Seven quantum particles joined as a network of 12 bonds: bounds from springs

Seven distinguishable particles of mass 1 move in the three-dimensional continuum at zero total momentum. They are bonded along 15, 16, 17, 24, 26, 27, 34, 35, 36, 47, 57, 67, and H = Σpᵢ²/2mᵢ + Σ_bonds v(r), with ħ = 1. Bound the ground-state energy E for v = −1/r and v = r⁴.

Bounds are rounded outwards (lower ones down, upper ones up), and the constants in their formulas in the safe direction; error margins can move even an exact value by one in its last digit. Percentages come from the printed numbers.

If the kinetic energy is at least Σap², with each p conjugate to its bond, then E is at least the sum of the lowest levels e(a) of ap² + v. The naive split divides each particle's 1/2m equally among its bonds. Any springs kr²/2 on the bonds give a split that wastes nothing: if their ground state has ⟨r²⟩ = (3/2)D on a bond, then a = kD²/2 and p = Σₗ⟨rₗ·r⟩pₗ/⟨r²⟩ (optimized Hall–Post). In the tables D, a and e are rounded down in turn, and sums count each bond of a row. For k = 1 the normal modes' z = ω² solve (z − 2)(z − 4)(z² − 8z + 14)(z² − 10z + 23) = 0, and are 2, 2.59, 3.59, 4, 5.41, 6.41, so Σω = ΣD ≈ 11.78.
bonds | naive a | D | a
15, 24 | 1/6 + 1/6 = 1/3 | 1.02386 | 0.52414
16, 26 | 1/6 + 1/8 = 7/24 | 0.98471 | 0.48482
17, 27 | 1/6 + 1/10 = 4/15 | 0.93761 | 0.43955
34, 35 | 1/6 + 1/6 = 1/3 | 1.04873 | 0.54991
36 | 1/6 + 1/8 = 7/24 | 1.00062 | 0.50062
47, 57 | 1/6 + 1/10 = 4/15 | 0.95451 | 0.45554
67 | 1/8 + 1/10 = 9/40 | 0.87582 | 0.38353

For v = −1/r, scaling gives e(a) = −0.25/a. The best springs obey k ∝ 1/D^(3/2), solved by iteration (0.06 s) and rounded.
bond | naive e | e at k = 1 | tuned k | D | a | e
15 (×2) | −0.7500 | −0.4770 | 0.69 | 1.1965 | 0.4939 | −0.5062
16 (×2) | −0.8572 | −0.5157 | 0.79 | 1.0978 | 0.4760 | −0.5253
17 (×2) | −0.9375 | −0.5688 | 0.87 | 1.0297 | 0.4612 | −0.5421
34 (×2) | −0.7500 | −0.4547 | 0.63 | 1.2786 | 0.5149 | −0.4856
36 | −0.8572 | −0.4994 | 0.71 | 1.1798 | 0.4941 | −0.5060
47 (×2) | −0.9375 | −0.5488 | 0.8 | 1.0863 | 0.4720 | −0.5297
67 | −1.1112 | −0.6519 | 1 | 0.9369 | 0.4388 | −0.5698
Summing over bonds gives E ≥ −10.4328 (naive), −6.2813 (k = 1) and −6.2536 (tuned k). Parabolas α + 0.129 kr²/2 that touch v lie above it, so envelope theory gives Σα + (3/2)Σω ≤ −8.3285 + 15.4521 × √0.129, and E ≤ −2.7786. A Gaussian with variances sD has ⟨H⟩ ≤ 3.8631/s − 9.0555/√s, so E ≤ −5.3067 at s = 0.728. Write it as exp(−ρ²/4s). Any function of this hyperradius ρ sees at most −0.85847∇² − 36.792/ρ in 18 dimensions, the operator that reproduces those terms, so E ≤ −5.4561.
Thus −6.2536 ≤ E ≤ −5.4561. Relative to the best upper bound, the three splits fall short by 91%, 15% and 15%, and the envelope misses by 49%. Tuning the springs closes 3% of the gap left at k = 1.

For v = r⁴, scaling gives e(a) ≥ 3.79967 a^(2/3). The best springs obey k ∝ D, solved by iteration (0.05 s) and rounded.
bond | naive e | e at k = 1 | tuned k | D | a | e
15 (×2) | 1.826 | 2.4700 | 0.98 | 1.04248 | 0.53251 | 2.4963
16 (×2) | 1.671 | 2.3449 | 0.96 | 1.01178 | 0.49137 | 2.3660
17 (×2) | 1.574 | 2.1966 | 0.92 | 0.97087 | 0.43359 | 2.1767
34 (×2) | 1.826 | 2.5503 | 1 | 1.05813 | 0.55981 | 2.5809
36 | 1.671 | 2.3956 | 0.96 | 1.02024 | 0.49962 | 2.3924
47 (×2) | 1.574 | 2.2495 | 0.93 | 0.98288 | 0.44921 | 2.2286
67 | 1.405 | 2.0057 | 0.87 | 0.91504 | 0.36422 | 1.9378
Summing over bonds gives E ≥ 20.018 (naive), 28.0239 (k = 1) and 28.0272 (tuned k). Parabolas α + 3.43 kr²/2 that touch v lie below it, so envelope theory gives Σα + (3/2)Σω ≥ −7.990 + 17.238 × √3.43, and E ≥ 23.935. A Gaussian with variances sD has ⟨H⟩ ≤ 4.3097/s + 182.34 s², so E ≤ 28.381 at s = 0.228. Functions of its hyperradius see at most −0.95772∇² + 0.50651 ρ⁴ in 18 dimensions, so E ≤ 28.288.
Thus 28.0272 ≤ E ≤ 28.288. Relative to the best upper bound, the three splits fall short by 29%, 0.93% and 0.92%, and the envelope misses by 15%. Tuning the springs closes 1% of the gap left at k = 1.